The ground-state spin of Mn₈ as a butterfly with four outer sites

Sites 1, 2, 3, 4 are Mn³⁺ (s = 2); sites 5, 6, 7, 8 are Mn⁴⁺ (s = 3/2). H = Σ J Sᵢ·Sⱼ over 13 bonds (model values, cm⁻¹):
J = 30 on 3–5, 3–7, 4–6, 4–8
J = 20 on 1–3, 1–4, 2–3, 2–4
J = 12 on 1–2
J = −10 on 1–5, 1–6, 2–7, 2–8
Without diagonalizing, which total spin from 0 to 14 has the least energy E(S)? M is the total Sᶻ.

Bounds are rounded outwards (lower ones down, upper ones up). Differences and the percentage come from the printed bounds.

Lieb–Mattis fails on the loop 1–2–3–1, with its 3 antiferromagnetic bonds. A best collinear state turns 3, 4 down and frustrates 1–2, for an energy −848 + 2×48 = −752 and |M| = 6.

S(A) sums the spins on the sites A, and a ⊗ b → c gives the sizes of two spins and of their sum. In a coupled state Sᵢ acts as gᵢS(A) (projection theorem), with g = 1 at first. Joining A to B adds the energy K times the product S(A)·S(B), where K = Σ J gᵢgⱼ over the bonds between them:
  Align S(1,2,6,8) to 7: g = 3/14 for s = 3/2 and 2/7 for s = 2, inner bonds 12×4 − 2×10×3 = −12.
  Align S(5,7) to 3: g = 1/2.
  S(1,2,6,8) with S₄, 7 ⊗ 2 → 5: product (30 − 56 − 6)/2 = −16, K = 2×20×(2/7) + 2×30×(3/14) = 170/7, energy −2720/7; g scales by (56 − 16)/30 = 4/3 and −1/3.
  S(1,2,4,6,8) with S(5,7), 5 ⊗ 3 → 8: product (72 − 30 − 12)/2 = 15, K = −2×10×(8/21)×(1/2) = −80/21, energy −400/7; g scales by (30 + 15)/72 = 5/8 and 3/8.
  S(1,2,4…8) with S₃, 8 ⊗ 2 → 6: product (42 − 72 − 6)/2 = −18, K = 2×20×(5/21) + 2×30×(3/16) = 1745/84, energy −5235/14.
So min E ≤ −12 − 2720/7 − 400/7 − 5235/14 = −11643/14, with S = 6. A matrix-product state certifies E(6) ≤ −845.88. Any sector with a lower bound above that is out.

Split H − 129M into solvable pieces, whose minima add up to a lower bound. M′ is a piece's own M:
  −10 S₁·S₅ is least at 2 ⊗ 3/2 → 7/2: 10×(−3) = −30; likewise S₁·S₆, S₂·S₇ and S₂·S₈
  4 S₃·S(5,7) − 12M′ is least at 2 ⊗ 3 → 2: 4×(−6) − 12×2 = −48; likewise S₄·S(6,8)
  13 S₃·S(1,5,7) − 52M′ is least at 2 ⊗ 5 → 3: 13×(−12) − 52×3 = −312; likewise S₃·S(2,5,7), S₄·S(1,6,8) and S₄·S(2,6,8)
  3 S(1,2,3)² − 12M′ is least at spin 1: 3×2 − 12×1 = −6; likewise S(1,2,4)²
  S(1,2)·S(3,4) − M′ is least at 4 ⊗ 4 → 0: −20 − 1×0 = −20
Bonds in several pieces get their full J: 2×6 = 12 on 1–2; 13 + 6 + 1 = 20 on 1–3; 2×13 + 4 = 30 on 3–5 (and bonds equivalent by symmetry). The pieces' fields total 2×52 + 2×12 + 1 = 129 on 1, 2, 3, 4; 2×52 + 12 = 116 on 5, 6, 7, 8. The field missing on single spins costs at most 4×13×(3/2) = 78. Subtract the squares' s(s+1) terms, 108. The sum is −4×30 − 2×48 − 4×312 − 2×6 − 20 − 78 − 108 = −1682, so at M = S, E(S) ≥ −1682 + 129S. That reaches −845.88 at S ≈ 6.48, and excludes S ≥ 7.

A moment bound minimizes ⟨H⟩ requiring only ⟨O†O⟩ ≥ 0 for spin polynomials O of a given degree (at degree 3, scalars and vectors on connected sites), and that S² acts as S(S+1) in the moments used. Optimality adds two facts about a sector's lowest state: ⟨[H, Sᵢ·Sⱼ×Sₖ]⟩ = 0, and ⟨[O, [H, O]]⟩ ≥ 0 for O = Σ c Sᵢ·Sⱼ. Certified bounds on E(S) (costs are for S = 6), with a dash where one wasn't run:
S | multiplets | degree 1 (10 moments, <0.1 s) ≥ | degree 2 (128, <0.1 s) ≥ | + optimality (128, 0.2 s) ≥ | + degree 3 (645, 0.7 s) ≥ | trial ≤
0 | 600 | −708.72 | – | – | – | –
1 | 1684 | −786.84 | – | – | – | –
2 | 2456 | −847.05 | −675.83 | – | – | –
3 | 2810 | −907.56 | −717.76 | – | – | –
4 | 2750 | −968.74 | −760.93 | – | – | –
5 | 2375 | −1030.56 | −804.73 | −804.27 | −801.75 | −801.61
6 | 1833 | −1092.78 | −846.33 | −846.19 | −845.89 | −845.88
7 | 1268 | −1152.17 | −725.67 | −725.44 | −722.52 | −722.34
The spins not listed are already excluded.

Degree 1 removes S = 0 and 1; degree 2 removes S = 2 to 5. E(6) is enclosed to 0.01 cm⁻¹ (0.0012% of 845.88). So the ground state has S = 6, as the collinear state suggests. The lowest level of another spin lies between −801.75 + 845.88 = 44.13 and −801.61 + 845.89 = 44.28 cm⁻¹ higher.

Uncertified mean ⟨Sᶻᵢ⟩ at M = S = 6 in the last relaxation (trial state in brackets): 1.87 (1.87) on {1,2}, −1.66 (−1.66) on {3,4}, 1.40 (1.40) on {5,6,7,8}. Over all sites they add up to M, apart from rounding.